Ground-state phase diagram of the hard-core lattice gas on the triangular lattice

The infinite triangular lattice consists of the integer points (x, y), with metric R² = x² + xy + y². Each site has an occupation n = 0 or 1, and H = Σ V nᵢnⱼ − Σ μ nᵢ, counting each pair once, with couplings labelled by symmetry class. No two particles may form a pair of class 1, 2 or 3.

class | R² | example | pairs per site
1 | 1 | (0,0) to (1,0) | 3
2 | 3 | (0,0) to (1,1) | 3
3 | 4 | (0,0) to (2,0) | 3
4 | 7 | (0,0) to (2,1) | 6
5 | 9 | (0,0) to (3,0) | 3
6 | 12 | (0,0) to (2,2) | 3

Bound the ground-state energy per site, E₀, for all real V₄, V₅, V₆ and μ.

With spatial averages θ = ⟨n⟩ and P = ⟨nᵢnⱼ⟩, the energy per site is E = −μθ + 6V₄P₄ + 3V₅P₅ + 3V₆P₆. An inequality that holds in every state of a small cluster can be averaged over all the cluster's symmetry images. That makes it a linear constraint on these moments in any configuration, periodic or not. Below, a, b, c, … are the values on a cluster's sites, in order, and brackets give the classes of their pairs.

On the 5-site cluster a (2,−3), b (0,0), c (1,0), d (2,0), e (0,1) [bc, bd, be, cd, ce, de excluded; ab, ac in class 4; ad in 5; ae in 6], the integer N = b+c+d+e−a has ⟨N⟩ = 3θ and ⟨N²⟩ = 5θ − 4P₄ − 2P₅ − 2P₆, so N(N−1) ≥ 0 gives L₁ = θ − 2P₄ − P₅ − P₆ ≥ 0.
On the 11-site cluster a (2,−1), b (0,0), c (1,0), d (2,0), e (3,0), f (0,1), g (1,1), k (2,1), l (0,2), m (1,2), o (2,2) [44 pairs excluded; al, am, bk, bm, co, ef, el, fo in 4; ao, be in 5; bo in 6], N = a+b+c+d+e+f+g+k+l+m+o has ⟨N⟩ = 11θ and ⟨N²⟩ = 11θ + 16P₄ + 4P₅ + 2P₆, so (N−1)(N−2) ≥ 0 gives L₂ = 1 − 11θ + 8P₄ + 2P₅ + P₆ ≥ 0.
On a (0,−1), b (1,−1), c (2,−1), d (−1,0), e (0,0), f (1,0), g (2,0), k (−1,1), l (0,1), m (1,1), o (−1,2), p (0,2) [51 pairs excluded; ag, am, ao, bo, bp, cd, ck, cp, dm, dp, gk, go in 4; ap, co, dg in 5], N = a+b+c+d+e+f+g+k+l+m+o+p has ⟨N⟩ = 12θ and ⟨N²⟩ = 12θ + 24P₄ + 6P₅, so (N−1)(N−2) ≥ 0 gives L₃ = 1 − 12θ + 12P₄ + 3P₅ ≥ 0.
On a (2,−1), b (0,0), c (1,0), d (2,0), e (3,0), f (0,1), g (1,1), k (2,1), l (−1,2), m (0,2), o (1,2), p (2,2), r (0,3) [57 pairs excluded; am, ao, bk, bo, cp, cr, dl, dr, ef, em, fp, kl in 4; al, ap, be, br, er, lp in 5; ar, bp, el in 6], N = a+b+c+d+e+f+g+k+l+m+o+p+r has ⟨N⟩ = 13θ and ⟨N²⟩ = 13θ + 24P₄ + 12P₅ + 6P₆, so (N−1)(N−2) ≥ 0 gives L₄ = 1 − 13θ + 12P₄ + 6P₅ + 3P₆ ≥ 0.
On a (1,−1), b (2,−1), c (3,−1), d (0,0), e (1,0), f (2,0), g (3,0), k (−1,1), l (0,1), m (1,1), o (2,1), p (3,1), r (−1,2), s (0,2), t (1,2), u (2,2), v (−1,3), w (0,3), β (1,3), add these lines, whose means follow the arrows:
  −3(a + b + c + d + g + k + p + r + u + v + w + β) − 6(e + f + l + m + o + s + t) → −78θ
  3(ao + as + bs + bt + cl + ct + do + dt + ep + eu + ev + ew + fk + fr + fw + fβ + gl + gs + kt + lu + lβ + or + ov + ps) + 2(ag + ar + bk + bp + cd + cu + dv + gβ + kw + pw + rβ + uv) → 96P₄
  3(at + cs + eβ + fv + ko + lp) + br + bu + dg + dw + gw + ru → 24P₅
  ap + av + ck + cβ + kβ + pv → 6P₆
Over 153 allowed states the least sum is −6, so L₅ = 1 − 13θ + 16P₄ + 4P₅ + P₆ ≥ 0.

These, with the obvious P₄ ≥ 0, P₅ ≥ 0 and P₆ ≥ 0, enclose a polytope with 8 vertices. As E is linear, its least value at a vertex bounds E₀ from below.

vertex | k with Lₖ = 0 | θ | P₄ | P₅ | P₆ | E
I | 1 | 0 | 0 | 0 | 0 | 0
II | 1, 2, 4 | 1/7 | 1/14 | 0 | 0 | (3V₄ − μ)/7
III | 1, 2, 3, 4 | 1/8 | 1/24 | 0 | 1/24 | (2V₄ + V₆ − μ)/8
IV | 2, 3, 4, 5 | 1/9 | 1/54 | 1/27 | 0 | (V₄ + V₅ − μ)/9
V | 1, 2, 3, 5 | 1/9 | 0 | 1/9 | 0 | (3V₅ − μ)/9
VI | 3, 4, 5 | 1/10 | 1/60 | 0 | 1/30 | (V₄ + V₆ − μ)/10
VII | 1, 3, 5 | 1/12 | 0 | 0 | 1/12 | (3V₆ − μ)/12
VIII | 4, 5 | 1/13 | 0 | 0 | 0 | −μ/13

Periodic structures realize these:
I: the empty lattice.
II: particles only where 2x − y ≡ 0 mod 7 (7-site √7×√7 cell).
III: particles only where 2x − y ≡ 0 mod 8 (8-site cell).
IV: particles only where 2x − y ≡ 0 mod 9 (9-site cell).
V: particles only at (0,0), with periods (3,0), (0,3) (9-site 3×3 cell).
VI: particles only where 2x − y ≡ 0 mod 10 (10-site cell).
VII: particles only at (0,0), with periods (2,2), (−2,4) (12-site 2√3×2√3 cell).
VIII: particles only where 3x − y ≡ 0 mod 13 (13-site √13×√13 cell).

As all 8 are realized, the bound is always exact. A realized vertex is a ground state wherever no adjacent vertex (in brackets) is lower, for example:
VI: 6V₄ + V₆ ≥ μ (III), V₄ + 10V₅ ≥ 9V₆ + μ (IV), 9V₆ + μ ≥ 6V₄ (VII), 3μ ≥ 13V₄ + 13V₆ (VIII).
VII: μ ≥ 3V₆ (I), 6V₄ ≥ 3V₆ + μ (III), 12V₅ ≥ 9V₆ + μ (V), 6V₄ ≥ 9V₆ + μ (VI), μ ≥ 39V₆ (VIII).
VIII: μ ≥ 0 (I), 13V₄ ≥ 2μ (II), 13V₄ + 13V₅ ≥ 4μ (IV), 39V₅ ≥ 4μ (V), 13V₄ + 13V₆ ≥ 3μ (VI), 39V₆ ≥ μ (VII).

The last table starts from the box in which each moment has its own range, and admits the Lₖ by cluster size. It counts the region's vertices and those that a structure realizes. The searches whose results were kept took 0.2 s, with candidate clusters and inequalities already listed.

inequalities | vertices | realized | relative volume
none | 16 | 1 | 411000
up to 5 sites | 5 | 1 | 8560
up to 11 sites | 5 | 3 | 1.23
up to 12 sites | 7 | 5 | 1.05
up to 13 sites | 9 | 7 | 1.02
up to 19 sites | 8 | 8 | 1.00